Solvable potentials from below for a quadratic-plus-quartic potential in three dimensions

(a) A particle in three dimensions has H = −∇² + V with V = 4r⁴ − r²/4 (ħ²/2m = 1). E₀ < E₁ < … are its levels with angular momentum ℓ = 1. Bound the first levels from below, each by its own solvable potential, and enclose the spacing E₁ − E₀.
(b) As in (a), with V = 4r⁴ − 9r².

Bounds are rounded outwards (lower ones down, upper ones up). Percentages and bounds on E₁ − E₀ come from the rounded numbers as printed.

(a) Writing ψ = rYf(r), with Y a spherical harmonic, makes f a radial function in 5 dimensions, with ∇²f = f″ + 4f′/r and weight r⁴.

By the min–max principle, V ≥ V₀ + C everywhere puts each level at least C above the matching level of V₀. The best V₀ can differ for each n.

Level n = 0. The harmonic potential V₀ = 25r²/4 has levels eₙ = (5/2)(4n + 5). Since
  V − V₀ + 169/64 = 4r⁴ − 13r²/2 + 169/64 = 4(r² − 13/16)² ≥ 0
min–max gives E₀ ≥ 25/2 − 169/64 = 631/64.

Level n = 1. The harmonic potential V₀ = 9r² has levels eₙ = 3(4n + 5). Since
  V − V₀ + 43/8 = 4r⁴ − 37r²/4 + 43/8 = 4(r² − 37/32)² + 7/256 ≥ 0
min–max gives E₁ ≥ 27 − 43/8 = 173/8.

Level n = 2. The harmonic potential V₀ = 16r² has levels eₙ = 4(4n + 5). Since
  V − V₀ + 133/8 = 4r⁴ − 65r²/4 + 133/8 = 4(r² − 65/32)² + 31/256 ≥ 0
min–max gives E₂ ≥ 52 − 133/8 = 283/8.

Upper bounds. The eigenvalues of H on any two-dimensional subspace, its Ritz values, lie above E₀ and E₁ in turn. Take φ = √r·e^(−2r²) and the orthogonal χ = (r² − 3/4)φ. Matrix elements are taken as (g, Hh) = ∫(g′h′ + Vgh). Averaging over the normalized φ², ⟨rⁿ⁺²⟩/⟨rⁿ⟩ = (n + 6)/8, so ⟨1/r²⟩ = 2, ⟨r²⟩ = 3/4, ⟨r⁴⟩ = 3/4, ⟨r⁶⟩ = 15/16 and ⟨r⁸⟩ = 45/32. Then
  (φ, Hφ) = ⟨4r⁴ + 63r²/4 − 4 + 1/(4r²)⟩ = 3 + 189/16 − 4 + 1/2 = 181/16
  (φ, Hχ) = ⟨4r⁶ + 51r⁴/4 − 381r²/16 + 17/4 − 3/(16r²)⟩ = 15/4 + 153/16 − 1143/64 + 17/4 − 3/8 = −43/64
  (χ, Hχ) = ⟨4r⁸ + 39r⁶/4 − 331r⁴/8 + 2119r²/64 − 33/8 + 9/(64r²)⟩ = 45/8 + 585/64 − 993/32 + 6357/256 − 33/8 + 9/32 = 1209/256
  ‖χ‖² = ⟨r⁴ − 3r²/2 + 9/16⟩ = 3/4 − 9/8 + 9/16 = 3/16
The Ritz values solve (E − 181/16)(E − 403/16) = 1849/768, so E₀ ≤ 73/4 − √((111/16)² + 1849/768) = 73/4 − √29109/24 < 11.2 and E₁ ≤ 73/4 + √((111/16)² + 1849/768) = 73/4 + √29109/24 < 25.4.

So 9.8 ≤ E₀ ≤ 11.2 and 21.6 ≤ E₁ ≤ 25.4, which gives 10.4 ≤ E₁ − E₀ ≤ 15.6. Numerically (not certified) the levels are 11.07, 25.15 and 41.45, so the lower bounds 9.8, 21.6 and 35.3 miss by 9.0%, 25% and 44% of the first spacing.

(b) Level n = 0. The harmonic potential V₀ = 4r² has levels eₙ = 2(4n + 5). Since
  V − V₀ + 53/5 = 4r⁴ − 13r² + 53/5 = 4(r² − 13/8)² + 3/80 ≥ 0
min–max gives E₀ ≥ 10 − 53/5 = −3/5.

Level n = 1. With the same comparison to V₀ = 4r², min–max gives E₁ ≥ 18 − 53/5 = 37/5.

Level n = 2. The harmonic potential V₀ = 9r² has levels eₙ = 3(4n + 5). Since
  V − V₀ + 81/4 = 4r⁴ − 18r² + 81/4 = 4(r² − 9/4)² ≥ 0
min–max gives E₂ ≥ 39 − 81/4 = 75/4.

Upper bounds. Take φ = √r·e^(−3r²/2) and the orthogonal χ = (r² − 1)φ. Averaging over the normalized φ², ⟨rⁿ⁺²⟩/⟨rⁿ⟩ = (n + 6)/6, so ⟨1/r²⟩ = 3/2, ⟨r²⟩ = 1, ⟨r⁴⟩ = 4/3, ⟨r⁶⟩ = 20/9 and ⟨r⁸⟩ = 40/9. Then
  (φ, Hφ) = ⟨4r⁴ − 3 + 1/(4r²)⟩ = 16/3 − 3 + 3/8 = 65/24
  (φ, Hχ) = ⟨4r⁶ − 4r⁴ − 9r² + 17/4 − 1/(4r²)⟩ = 80/9 − 16/3 − 9 + 17/4 − 3/8 = −113/72
  (χ, Hχ) = ⟨4r⁸ − 8r⁶ − 11r⁴ + 97r²/4 − 11/2 + 1/(4r²)⟩ = 160/9 − 160/9 − 44/3 + 97/4 − 11/2 + 3/8 = 107/24
  ‖χ‖² = ⟨r⁴ − 2r² + 1⟩ = 4/3 − 2 + 1 = 1/3
The Ritz values solve (E − 65/24)(E − 107/8) = 12769/1728, so E₀ ≤ 193/24 − √((16/3)² + 12769/1728) < 2.1 and E₁ ≤ 193/24 + √((16/3)² + 12769/1728) < 14.1.

So −0.6 ≤ E₀ ≤ 2.1 and 7.4 ≤ E₁ ≤ 14.1, which gives 5.3 ≤ E₁ − E₀ ≤ 14.7. Numerically (not certified) the levels are 1.95, 13.59 and 27.29, so the lower bounds −0.6, 7.4 and 18.7 miss by 22%, 53% and 74% of the first spacing.